Rydberg blockade on an 8×7 array, at detuning Δ = 1

56 atoms sit on a square grid of spacing 1:
  1  2  3  4  5  6  7
  8  9 10 11 12 13 14
 15 16 17 18 19 20 21
 22 23 24 25 26 27 28
 29 30 31 32 33 34 35
 36 37 38 39 40 41 42
 43 44 45 46 47 48 49
 50 51 52 53 54 55 56
A radius of 1.6 blockades 181 pairs. No such pair may be doubly excited. In units of half the Rabi frequency, H = −Σ σˣᵢ − Δk on the allowed configurations, where k counts excited atoms and Δ = 1. Bound the lowest energy E₀.

Bounds, including those on Hψ/ψ, ⟨k⟩ and the cliques' levels, are rounded outwards (lower ones down, upper ones up). Widths come from the printed bounds.

Keeping the blockade only inside the cliques {1,2,8,9}, {3,10}, {4,5,11,12}, {6,7,13,14}, {15,16,22,23}, {17,18,24,25}, {19,26}, {20,21,27,28}, {29,30,36,37}, {31,38}, {32,33,39,40}, {34,35,41,42}, {43,50}, {44,45,51,52}, {46,47,53,54}, {48,49,55,56} enlarges the space, which can only lower the energy. Each clique is then a superatom whose drive grows as √size, with lowest level −(1 + √(1 + 4×4))/2 > −2.562 and −(1 + √(1 + 4×2))/2 = −2, so E₀ ≥ −12×2.562 − 4×2 = −38.744. Keeping it inside the larger parts {1…28} and {29…56}, with 16,334 and 16,334 states, certified diagonalization gives E₀ ≥ −15.851 − 15.851 = −31.702.

Off-diagonal elements are ≤ 0, so E₀ ≥ min Hψ/ψ for any ψ > 0 (Barta). The N(k) configurations with k excitations leave at most F(k) atoms free to be excited. Take ψ = 0.7ᵏ. Then Hψ/ψ (last column) is lowest for an excited set that leaves the most free:
k | N | F | −k/0.7 − k − 0.7F ≥
0 | 1 | 56 | −39.2
1 | 56 | 52 | −38.83
2 | 1359 | 48 | −38.46
3 | 18,850 | 44 | −38.09
4 | 166,066 | 42 | −39.12
5 | 977,498 | 38 | −38.75
6 | 3,941,678 | 34 | −38.38
7 | 10,999,618 | 30 | −38
8 | 21,243,084 | 28 | −39.03
9 | 28,177,692 | 24 | −38.66
10 | 25,324,532 | 20 | −38.29
11 | 15,140,108 | 16 | −37.92
12 | 5,884,594 | 14 | −38.95
13 | 1,446,164 | 10 | −38.58
14 | 215,998 | 6 | −38.2
15 | 17,868 | 2 | −37.83
16 | 625 | 0 | −38.86
So this ψ gives E₀ ≥ −39.20. From above, ψ = 0.65ᵏ weights the rows by N×0.4225ᵏ ≈ 1, 23.7, 243, 1422, 5292, 13,160, 22,420, 26,434, 21,569, 12,088, 4590, 1159, 190, 19.8, 1.25, 0.0436, 0.000644. The unrounded weights give ⟨k⟩ ≥ 6.940, so E₀ ≤ −(1 + 2/0.65)⟨k⟩ ≤ −28.29.

Now let ψ be any function of k. Barta gives E₀ ≥ −38.46 if every ratio r(k) = ψ(k+1)/ψ(k) has F(k)r(k) ≤ 38.46 − k − k/r(k−1). Rounding each down:
  r(0) = 38.46/56 → 0.6867
  r(1) = (38.46 − 1 − 1/0.6867)/52 → 0.6923
  r(2) = (38.46 − 2 − 2/0.6923)/48 → 0.6993
  r(3) = (38.46 − 3 − 3/0.6993)/44 → 0.7084
  then 0.686, 0.6887, 0.6984, 0.7145, 0.6879, 0.6823, 0.6901, 0.72, 0.6995, 0.6875, 0.6827, 0.7442
and finally 38.46 − 16 − 16/0.7442 ≈ 0.96 ≥ 0. This is a tridiagonal eigenproblem with squared off-diagonals (k+1)F(k) = 56, 104, 144, 176, 210, 228, 238, 240, 252, 240, 220, 192, 182, 140, 90, 32. Rayleigh's upper bound replaces F(k) by its mean (k+1)N(k+1)/N(k), giving 56, 97.1, 125, 141, 147, 145, 137, 124, 107, 89.9, 72.3, 56.0, 41.5, 29.3, 18.6, 8.95.

Barta's and Rayleigh's bounds, each optimized separately, with parameters counted after symmetry and widths relative to the 12.38 that driving provably gains below −16:
  ψ(k), from the two tridiagonal eigenvalues (16 parameters): [−38.46, −28.38], 81%
The larger parts do better from below, and narrow that to [−31.702, −28.38], 27%.

Elsewhere ψ(k) gives [−11.66, −10.50] at Δ = −4, [−29.54, −22.35] at Δ = 0, [−49.29, −37.39] at Δ = 2 and [−321.66, −320.44] at Δ = 20. For large Δ the ends approach −16Δ − 32/Δ and −16Δ − 8.95/Δ.